Testing a local energy checked on a grid for a well with an algebraic tail in three dimensions

(a) A particle in three dimensions has H = −∇² + V with V = −60/(1 + r²) (ħ²/2m = 1). E₀ is its lowest energy. The ground state has no node, so work among radial states. Here ∇²ψ = ψ″ + 2ψ′/r, with weight r². Put y = 1/(1 + r²) ∈ (0, 1], so that y′ = −2ry², r² = 1/y − 1 and V = −60y. Let C be the least value of Hξ/ξ at y = 1/4, 1/2 and 1, where ξ > 0 has −ξ′/ξ = r(87y²/7 − 3y). Prove or refute the claim E₀ ≥ C.
(b) A particle in three dimensions has H = −∇² + V with V = −60/(1 + r²) (ħ²/2m = 1). E₀ is its lowest energy with angular momentum ℓ = 1. Writing ψ = rYf(r), with Y a spherical harmonic, makes f a radial function in 5 dimensions, with ∇²f = f″ + 4f′/r and weight r⁴. Put y = 1/(1 + r²) ∈ (0, 1], so that y′ = −2ry², r² = 1/y − 1 and V = −60y. Let C be the least value of Hξ/ξ at y = 1/4, 1/2 and 1, where ξ > 0 stands for f and has −ξ′/ξ = r(3y + 4y²). Prove or refute the claim E₀ ≥ C.
(c) A particle in three dimensions has H = −∇² + V with V = −60/(1 + r²) (ħ²/2m = 1). E₀ is its lowest energy with angular momentum ℓ = 2. Writing ψ = r²Yf(r), with Y a spherical harmonic, makes f a radial function in 7 dimensions, with ∇²f = f″ + 6f′/r and weight r⁶. Put y = 1/(1 + r²) ∈ (0, 1], so that y′ = −2ry², r² = 1/y − 1 and V = −60y. Let C be the least value of Hξ/ξ at y = 1/4, 1/2 and 1, where ξ > 0 stands for f and has −ξ′/ξ = r(8y − 2y²). Prove or refute the claim E₀ ≥ C.

Bounds are rounded outwards (lower ones down, upper ones up), and in the proof C is rounded towards E₀. Gaps and percentages come from the rounded numbers as printed.

(a) The local energy is −60y + (−3y − 129y²/7 + 348y³/7) − (9y − 585y²/7 + 11223y³/49 − 7569y⁴/49) = −72y + 456y²/7 − 8787y³/49 + 7569y⁴/49, with the values
  y = 1/4: −18 + 57/14 − 8787/3136 + 7569/12544 = −202299/12544
  y = 1/2: −36 + 114/7 − 8787/392 + 7569/784 = −25461/784
  y = 1: −72 + 456/7 − 8787/49 + 7569/49 = −222/7
so C = −25461/784 > −32.48. But at y = 2/3 it is −48 + 608/21 − 23432/441 + 13456/441 = −18376/441, which is lower, so Barta's inequality with ξ does not give C.

The state ψ = y^a has ⟨yⁿ⁺¹⟩/⟨yⁿ⟩ = (4a + 2n − 3)/(2(2a + n)), and kinetic energy 3a(4a − 3)/(2(2a + 1)). So ⟨H⟩ = 3a(4a − 3)/(2(2a + 1)) − 15(4a − 3)/a, which has a minimum near a = 3.94, and a = 4 gives E₀ ≤ 26/3 − 195/4 = −481/12 < −40.08. That is less than C, so the claim is false.

A valid lower bound. For real W(r), integrating ‖ψ′ + Wψ‖² by parts gives H = A†A + U, with A = d/dr + W and U = V + div W − W², where div W = W′ + 2W/r. As A†A ≥ 0, E₀ ≥ inf U, and a number lies under U if the difference can be written with no negative term. With W = ary, U = (−a² + a − 60)y + (a² + 2a)y², and inf U is largest near a = 6.98. For W = 7ry,
  div W = 7y + 14y² and W² = 49y − 49y²
  U = 63y² − 102y
  U + 289/7 = 289/7 − 102y + 63y² = 63(y − 17/21)² ≥ 0
so E₀ ≥ −289/7 > −41.29.

So −41.29 ≤ E₀ ≤ −40.08, a gap of 6.1% of the zero-point energy (19.8). Numerically (uncertified) E₀ ≈ −40.179. On the same scale the lower bound misses it by 5.6%, and the upper by 0.50%. C ≈ −32.476 lies above the numerical E₀ by 39% of that scale.

(b) The local energy is −60y + (9y + 10y² + 16y³) − (9y + 15y² − 8y³ − 16y⁴) = −60y − 5y² + 24y³ + 16y⁴, with the values
  y = 1/4: −15 − 5/16 + 3/8 + 1/16 = −119/8
  y = 1/2: −30 − 5/4 + 3 + 1 = −109/4
  y = 1: −60 − 5 + 24 + 16 = −25
so C = −109/4 = −27.25. But at y = 2/3 it is −40 − 20/9 + 64/9 + 256/81 = −2588/81, which is lower, so Barta's inequality with ξ does not give C.

The state f = y^a has ⟨yⁿ⁺¹⟩/⟨yⁿ⟩ = (4a + 2n − 5)/(2(2a + n)), and kinetic energy 5a(4a − 5)/(2(2a + 1)). So ⟨H⟩ = 5a(4a − 5)/(2(2a + 1)) − 15(4a − 5)/a, which has a minimum near a = 3.96, and a = 4 gives E₀ ≤ 110/9 − 165/4 = −1045/36 < −29.02. That is less than C, so the claim is false.

A valid lower bound. For real W(r), integrating ‖f′ + Wf‖² by parts gives H = A†A + U, with A = d/dr + W and U = V + div W − W², where div W = W′ + 4W/r. With W = r(ay + by²), U = (−a² + 3a − 60)y + (a² − 2ab + 2a + b)y² + (2ab − b² + 4b)y³ + b²y⁴, and inf U is largest near a = 9.97 and b = −3.90. For W = r(10y − 23y²/6),
  div W = 30y + 97y²/6 − 46y³/3 and W² = 100y − 530y²/3 + 3289y³/36 − 529y⁴/36
  U = −130y + 1157y²/6 − 3841y³/36 + 529y⁴/36
  U + 149/5 = (y − 3/5)²[(1 − y)(2231/30 − 529y/36) + 10573/4800] + (6561/1600)(y − 299/405)² ≥ 0
so E₀ ≥ −149/5 = −29.8.

So −29.80 ≤ E₀ ≤ −29.02, a gap of 2.7% of the binding energy. Numerically (uncertified) E₀ ≈ −29.226. On the same scale the lower bound misses it by 2.0%, and the upper by 0.70%. C = −27.25 lies above the numerical E₀ by 6.8% of that scale.

(c) The local energy is −60y + (40y + 10y² − 8y³) − (64y − 96y² + 36y³ − 4y⁴) = −84y + 106y² − 44y³ + 4y⁴, with the values
  y = 1/4: −21 + 53/8 − 11/16 + 1/64 = −963/64
  y = 1/2: −42 + 53/2 − 11/2 + 1/4 = −83/4
  y = 1: −84 + 106 − 44 + 4 = −18
so C = −83/4 = −20.75. But at y = 2/3 it is −56 + 424/9 − 352/27 + 64/81 = −1712/81, which is lower, so Barta's inequality with ξ does not give C.

For real W(r), integrating ‖f′ + Wf‖² by parts gives H = A†A + U, with A = d/dr + W and U = V + div W − W², where div W = W′ + 6W/r. With W = r(ay + by² + ky³), U = (−a² + 5a − 60)y + (a² − 2ab + 2a + 3b)y² + (2ab − 2ak − b² + 4b + k)y³ + (2ak + b² − 2bk + 6k)y⁴ + (2bk − k²)y⁵ + k²y⁶, and inf U is largest near a = 12.8, b = −13.3 and k = 6.65. For W = r(13y − 41y²/3 + 20y³/3),
  div W = 65y − 15y² − 48y³ + 40y⁴ and W² = 169y − 1573y²/3 + 6439y³/9 − 1627y⁴/3 + 680y⁵/3 − 400y⁶/9
  U = −164y + 1528y²/3 − 6871y³/9 + 1747y⁴/3 − 680y⁵/3 + 400y⁶/9
  U + 506/25 = (y − 2/5)²[(y − 3/4)²[(400/9)(y − 7/5)² + 2401/45] + (351/5)(y − 127/156)²] + (72/325)(y − 5/6)² ≥ 0
so E₀ ≥ −506/25 = −20.24. That exceeds C, so the claim is true here.

Upper bound. The mean energy of any trial state is at least E₀. The state f = y^a has ⟨yⁿ⁺¹⟩/⟨yⁿ⟩ = (4a + 2n − 7)/(2(2a + n)), and kinetic energy 7a(4a − 7)/(2(2a + 1)). So ⟨H⟩ = 7a(4a − 7)/(2(2a + 1)) − 15(4a − 7)/a, which has a minimum near a = 3.99, and a = 4 gives E₀ ≤ 14 − 135/4 = −79/4 = −19.75.

A more flexible state does better. Take f = (1 − 3y/4)φ with φ = y^(19/4), so that f′/φ = r(69y²/8 − 19y/2). Averaging over the normalized φ², ⟨yⁿ⁺¹⟩/⟨yⁿ⟩ = 2(n + 6)/(2n + 19), so ⟨y⟩ = 12/19, ⟨y²⟩ = 8/19, ⟨y³⟩ = 128/437 and ⟨y⁴⟩ = 2304/10925. Then
  norm = ⟨1 − 3y/2 + 9y²/16⟩ = 1 − 18/19 + 9/38 = 11/38
  kinetic = ⟨361y/4 − 2033y²/8 + 15249y³/64 − 4761y⁴/64⟩ = 57 − 107 + 1326/19 − 7452/475 = 1948/475
  potential = ⟨−60y + 90y² − 135y³/4⟩ = −720/19 + 720/19 − 4320/437 = −4320/437
and E₀ ≤ (1948/475 − 4320/437)/(11/38) < −19.982.

So −20.240 ≤ E₀ ≤ −19.982, a gap of 1.3% of the binding energy. Numerically (uncertified) E₀ ≈ −20.0646. On the same scale the lower bound misses it by 0.87%, and the upper bounds −19.750 and −19.982 by 1.6% and 0.41%. C = −20.75 lies below the numerical E₀ by 3.4% of that scale.